The total spin of the ground state of a Heisenberg magnet on the complete bipartite graph of 2 + 3 sites

Site i has spin sᵢ and spin vector Sᵢ (ħ = 1). How large can the total spin of a ground state be, and how much does a larger spin cost?
  (a) H = S₁·S₃ + S₁·S₄ + S₁·S₅ + S₂·S₃ + S₂·S₄ + S₂·S₅, with all spins 5/2
  (b) H = S₁·S₃ + S₁·S₄ + 4S₁·S₅ + 4S₂·S₃ + S₂·S₄ + S₂·S₅, with all spins 3/2
  (c) H = S₁·S₃ + S₁·S₄ + S₁·S₅ + S₂·S₃ + S₂·S₄ + S₂·S₅, with all spins 3/2

(a) First take the state with
  S₃ + S₄ + S₅ (spin 15/2) and S₁ + S₂ (spin 5) coupled to spin 5/2 up, with scalar product −85/2 and ⟨S₁ᶻ⟩ = ⟨S₂ᶻ⟩ = −25/14, ⟨S₃ᶻ⟩ = ⟨S₄ᶻ⟩ = ⟨S₅ᶻ⟩ = 85/42
In a group of sites at its largest spin p, Sᵢ acts as sᵢ/p times the group's spin, and an inner bond gives sᵢsⱼ. The moments follow from a rule: if spins p and q are coupled to total spin S with Sᶻ = S, the first has the mean z component [S(S+1) + p(p+1) − q(q+1)]/(2S + 2). This gives ⟨H⟩ = −85/12 − 85/12 − 85/12 − 85/12 − 85/12 − 85/12 = −85/2 = −42.5.

Two groups of sites whose spins add up to p and q have, at total spin S, a scalar product of at least [S(S+1) − p(p+1) − q(q+1)]/2. When a block's field μ equals one of its allowed values of S, S(S+1)/2 − μS is least there. A multiplet of spin 7/2 or more has a member with Σᵢ Sᵢᶻ ≥ 7/2. On it, write H as the sum of the left sides in
  (S₁ + S₂)·(S₃ + S₄ + S₅) − (7/2)(S₁ + S₂ + S₃ + S₄ + S₅)ᶻ ≥ (63/4 − 30 − 255/4)/2 − 49/4 = −205/4
  (7/2)Σᵢ Sᵢᶻ ≥ 49/4
The shared terms add up: −1·(7/2) + 7/2 = 0 for S₁ᶻ, S₂ᶻ, S₃ᶻ, S₄ᶻ, S₅ᶻ. So its energy is at least −39.

Every ground state therefore has spin at most 5/2, and reaching spin 7/2 costs at least −39 + 85/2 = 7/2 = 3.5. Numerically (uncertified) the two energies are −42.500 and −39.000, so that is all of the true cost.

(b) First take the state with
  S₁ + S₂ (spin 3) and S₃ + S₄ + S₅ (spin 9/2) coupled to spin 3/2 up, with scalar product −33/2 and ⟨S₁ᶻ⟩ = ⟨S₂ᶻ⟩ = −9/10, ⟨S₃ᶻ⟩ = ⟨S₄ᶻ⟩ = ⟨S₅ᶻ⟩ = 11/10
This gives ⟨H⟩ = −11/4 − 11/4 + 4·(−11/4) + 4·(−11/4) − 11/4 − 11/4 = −33.

A multiplet of spin 7/2 or more has a member with Σᵢ Sᵢᶻ ≥ 7/2. On it, write H as the sum of the left sides in
  (3/2)(−S₄ᶻ) ≥ −9/4
  2[S₁·S₅ − (S₁ + S₅)ᶻ] ≥ 2[(2 − 2·(15/4))/2 − 1] = −15/2
  2[S₂·S₃ − (S₂ + S₃)ᶻ] ≥ −15/2
  S₁·(S₄ + S₅) − (5/2)(S₁ + S₄ + S₅)ᶻ ≥ (35/4 − 15/4 − 12)/2 − 25/4 = −39/4
  S₂·(S₃ + S₄) − (5/2)(S₂ + S₃ + S₄)ᶻ ≥ −39/4
  (S₁ + S₂)·(S₃ + S₅) − 2(S₁ + S₂ + S₃ + S₅)ᶻ ≥ (6 − 2·12)/2 − 4 = −13
  (13/2)Σᵢ Sᵢᶻ ≥ 91/4
Here −3/2 − 1·(5/2) − 1·(5/2) + 13/2 = 0 for S₄ᶻ; 2 + 1 + 1 = 4 for S₁·S₅, S₂·S₃; −2 − 1·(5/2) − 1·2 + 13/2 = 0 for S₁ᶻ, S₅ᶻ, S₂ᶻ, S₃ᶻ. So its energy is at least −27.

Every ground state therefore has spin at most 5/2, and reaching spin 7/2 costs at least −27 + 33 = 6. Numerically the two energies are −35.171 and −23.604, so that is 52% of the true cost.

(c) First take the state with
  S₃ + S₄ + S₅ (spin 9/2) and S₁ + S₂ (spin 3) coupled to spin 3/2 up, with scalar product −33/2 and ⟨S₁ᶻ⟩ = ⟨S₂ᶻ⟩ = −9/10, ⟨S₃ᶻ⟩ = ⟨S₄ᶻ⟩ = ⟨S₅ᶻ⟩ = 11/10
This gives ⟨H⟩ = −11/4 − 11/4 − 11/4 − 11/4 − 11/4 − 11/4 = −33/2 = −16.5.

A multiplet of spin 5/2 or more has a member with Σᵢ Sᵢᶻ ≥ 5/2. On it, write H as the sum of the left sides in
  (S₁ + S₂)·(S₃ + S₄ + S₅) − (5/2)(S₁ + S₂ + S₃ + S₄ + S₅)ᶻ ≥ (35/4 − 12 − 99/4)/2 − 25/4 = −81/4
  (5/2)Σᵢ Sᵢᶻ ≥ 25/4
Here −1·(5/2) + 5/2 = 0 for S₁ᶻ, S₂ᶻ, S₃ᶻ, S₄ᶻ, S₅ᶻ. So its energy is at least −14.

Every ground state therefore has spin at most 3/2, and reaching spin 5/2 costs at least −14 + 33/2 = 5/2 = 2.5. Numerically the two energies are −16.500 and −14.000, so that is all of the true cost.